An exciton moving across a magnetic field

An electron and a hole with mass ratio m_h/m_e = 7 have pseudomomentum K = 4 across a field B = 4, which puts their guiding centres K/B = 1 apart. In units with reduced mass and Coulomb coupling 1, their relative motion has H = ½(p + A)² + 0.875(x − 1)² + 0.875y² − 1/r, with A = (−1.5y, 1.5x, 0). Enclose E, the lowest level with even parity under z → −z, in the 3D continuum.

Bounds, including intermediate ones, are rounded outwards (lower ones down, upper ones up). Gaps and percentages come from the printed numbers.

Expanded, H = H₀ − 1/r with H₀ = ½p² + 2ρ² − 1.75x + 1.5L_z + 0.875, where ρ² = x² + y². Its normal modes have Ω⁴ − 12.5Ω² + 3.0625 = 0, or Ω = 0.5 and 3.5, and motion along z is free. So its spectrum in the sector starts at E₀ = 2.

By the diamagnetic inequality, 0.27(p + A)² − 1/r ≥ −0.5/0.54. The rest of H is at least 1.1318, so E ≥ 0.2058. Giving 0.125p² to the attraction puts its level n = 1 at −0.5/0.25. Then H₀ − 0.125p² has Ω⁴ − 10.5Ω² + 0.5625 = 0, or Ω = 0.2321 and 3.232; and a classical minimum of −0.65625, so it's at least 1.0758. Together, E ≥ −0.9242. From above, the trial function e^(−λr) with nℓ, m = 1s, 0 has ⟨H⟩ = 0.5λ² − λ + 0.875 + 4/λ², and λ = 2 gives E ≤ 1.875.

To prove E ≥ ε, show that H − ε has no negative eigenvalue. For a share t of the kinetic energy, write H − ε = [t(p² + λ²)/2 − 1/r] + W. The bracket is diagonal in the Sturmians, which are Coulomb functions with the common exponent λ and ⟨1/r⟩ = 1. Its entries are tλn − 1, with n = radial nodes + ℓ + 1, so only the first few are negative. If W ≥ 0, then W ≥ WP(PWP)⁻¹PW for any projector P (Aronszajn), and with P on a few Sturmians that leaves a finite matrix. For one function φ, with w = ⟨s, Wφ⟩ on each Sturmian s, the determinant changes sign, so that one negative eigenvalue is lifted, if ⟨φ, Wφ⟩ + Σw²/(tλn − 1) < 0. Sturmians left out of a table have w = 0.

Take t = 0.23, λ = 2.5 and ε = 0.4. Then H₀ − 0.115p² has Ω⁴ − 10.66Ω² + 0.6889 = 0, or Ω = 0.2550 and 3.255; and a classical minimum of −0.5456, so it's at least 1.2094. That is at least ε + tλ²/2 = 1.11875, so W ≥ 0. For the single Sturmian φ with nℓ, m = 1s, 0, which L_z annihilates,
  Wφ = [1.925/r − 2.65 + 2ρ² − 1.75x]φ.
The table has each operator's element between s and φ at λ = 1. By scaling, w is their sum with the weights −2.65/2.5 = −1.06, 2/2.5³ = 0.128 and −1.75/2.5² = −0.28, plus 1.925 for s = φ.
s (nℓ, m) | overlap | ρ² | x | w | tλn − 1 | w²/(tλn − 1)
1s, 0 | 1 | 2 | 0 | 1.121 | −0.425 | −2.957
2s, 0 | −√2/2 | −3√2 | 0 | 0.2065 | 0.15 | 0.2843
2p, 1 | 0 | 0 | −1 | 0.2800 | 0.15 | 0.5227
2p, −1 | 0 | 0 | 1 | −0.2800 | 0.15 | 0.5227
3s, 0 | 0 | 2√3 | 0 | 0.4434 | 0.725 | 0.2712
3p, 1 | 0 | 0 | 1/2 | −0.1400 | 0.725 | 0.02703
3p, −1 | 0 | 0 | −1/2 | 0.1400 | 0.725 | 0.02703
3d, 0 | 0 | −√6 | 0 | −0.3135 | 0.725 | 0.1356
4s, 0 | 0 | −1 | 0 | −0.1280 | 1.3 | 0.01260
4d, 0 | 0 | 1 | 0 | 0.1280 | 1.3 | 0.01260
The last column and ⟨φ, Wφ⟩ = 1.121 add up to −0.020 < 0. That lifts the bracket's only negative entry, so E ≥ 0.4.

Now P takes all Sturmians with n ≤ N. The upper bound is Rayleigh–Ritz's in the same shells, with its own λ, and both are checked in interval arithmetic.
N | functions | λ | t | lower | upper | gap/binding | seconds, given λ
1 | 1 | 2.7 | 0.22 | 0.46 | 1.88 | 1.7 | 0.02
2 | 4 | 3.5 | 0.135 | 0.81 | 1.48 | 0.80 | 0.02
3 | 10 | 3.5 | 0.12 | 0.95 | 1.33 | 0.45 | 0.02
5 | 35 | 3.5 | 0.103 | 1.103 | 1.201 | 0.12 | 0.04
7 | 84 | 3.5 | 0.099 | 1.141 | 1.170 | 0.034 | 0.08
10 | 220 | 4 | 0.081 | 1.1557 | 1.1602 | 0.0053 | 0.3
14 | 560 | 4 | 0.08 | 1.15791 | 1.15845 | 6.4e-4 | 2
The binding energy obeys 0.84155 ≤ E₀ − E ≤ 0.84209, and relative gaps use its lower end. The earlier lower bounds fall short of the best upper one by 113% (diamagnetic inequality), 247% (shared kinetic energy) and 90% (one-function projection).

Keeping only the lowest angular momenta, at N = 10 and the same λ, with t searched afresh:
max ℓ | its weight in ψ at N = 14 (uncertified) | lower | upper
0 | 0.5791 | 0.53 | 1.70
1 | 0.2468 | 0.94 | 1.37
2 | 0.0988 | 1.05 | 1.27
3 | 0.0444 | 1.113 | 1.208
4 | 0.0170 | 1.133 | 1.186

The best Ritz function's moments (uncertified), with the first trial's in brackets, are ⟨1/r⟩ ≈ 1.26 (2.00), ⟨x²⟩ ≈ 0.607 (0.250), ⟨y²⟩ ≈ 0.205 (0.250), ⟨z²⟩ ≈ 0.700 (0.250), ⟨x⟩ ≈ 0.585 (0) and ⟨L_z⟩ ≈ −0.532 (0).

Varying K/B, which leaves E₀ the same:
K/B | binding at least | at most
0.1 | 1.27576 | 1.27582
0.6 | 1.10705 | 1.10720
1 | 0.84155 | 0.84209
1.3 | 0.632 | 0.643